Frustrating spins 2 on a 6-site fragment of the triangular lattice

All 6 sites have spin s = 2. H = Σ J Sᵢ·Sⱼ over 7 bonds:
J = 2 on 1–2, 2–3, 3–5, 4–5
J = 1 on 5–6
J = x on 3–4, 4–6
As x rises from 0, bound the first point x* at which the ground state's total spin changes.

Bounds are rounded outwards (lower ones down, upper ones up), and the intercepts and slopes of the states' lines are rounded up. Percentages come from the printed bounds.

Write H = A + xB. For x ≤ 0, Lieb–Mattis applies to the sublattices {1,3,4,6} and {2,5}, of spins 4×2 = 8 and 2×2 = 4, so S = 4. Let E be the lowest energy with S = 4, and F that of the other 12 sectors. Certified diagonalization (0.1 s) gives, at x = 0:
S | multiplets | energy ≥ | slope ⟨B⟩ ≤
0 | 65 | −35.708 | 0.050
1 | 180 | −37.213 | 2.485
2 | 260 | −39.103 | 5.052
3 | 295 | −41.001 | 6.691
4 | 285 | −42.777 | 7.689
5 | 240 | −37.711 | 7.601
6 | 180 | −31.317 | 7.528
7 | 120 | −23.676 | 7.460
The 5 sectors left out have energy ≥ −14.758.

Split B into solvable pieces, with S(…) summing spins:
  S₄·S(3,6) ≥ −2×(4 + 1) = −10
So B ≥ −10. By Weyl, F ≥ −41.001 − 10x while E's state at x = 0 gives E ≤ −42.776 + 7.689x, so x* ≥ 1.775/17.689 ≥ 0.100.

E and F are concave, so they lie above their chords and below their states' lines ⟨A⟩ + x⟨B⟩. The spin holds while one of E's lines is under F's chords, and has changed once one of F's lines is under E's chords. A coarse scan first finds the spin changed at x = 1, so start there.
x = 1: E ≥ −35.279 with line −42.424 + 7.147x, and F ≥ −38.881 (S = 2) with line −35.887 − 2.993x.
  −42.776 + 7.689x minus F's chord is −1.775 at 0 and 3.794 at 1, so x* ≥ 1×1.775/5.569 ≥ 0.31.
  −35.887 − 2.993x minus E's chord is 6.89 at 0 and −3.601 at 1, so x* ≤ 1×6.89/10.491 ≤ 0.66.
x = 0.5: E ≥ −38.967 with line −42.733 + 7.534x, and F ≥ −38.662 (S = 3) with line −39.904 + 2.488x.
  [0, 0.5] is safe: at worst, at 0.5, −38.966 < −38.662.
  −42.733 + 7.534x minus F's chord is −0.304 at 0.5 and 3.682 at 1, so x* ≥ 0.5 + 0.5×0.304/3.986 ≥ 0.538.
  −39.904 + 2.488x minus E's chord is 0.307 at 0.5 and −2.137 at 1, so x* ≤ 0.5 + 0.5×0.307/2.444 ≤ 0.563.
x = 0.58: E ≥ −38.3654 with line −42.713 + 7.496x, and F ≥ −38.4716 (S = 3) with line −39.7854 + 2.2652x.
  −42.713 + 7.496x minus F's chord is −0.303 at 0.5 and 0.10628 at 0.58, so x* ≥ 0.5 + 0.08×0.303/0.40928 ≥ 0.5592.
  −39.7854 + 2.2652x minus E's chord is 0.3142 at 0.5 and −0.106184 at 0.58, so x* ≤ 0.5 + 0.08×0.3142/0.420384 ≤ 0.5598.

So 0.5592 ≤ x* ≤ 0.5598. The width is 0.11% of the lower end, and Weyl's bound reached 18% of that end. To first order in x, S = 0 would cross at (−35.708 + 42.777)/(7.689 − 0.05) ≈ 0.925. Classical spins start to cant near 0.553. Further diagonalization finds a ground state with S = 3 at x = 0.561; S = 2 at x = 1; S = 1 at x = 1.5 and 2; S = 0 at x = 3, 5 and 10.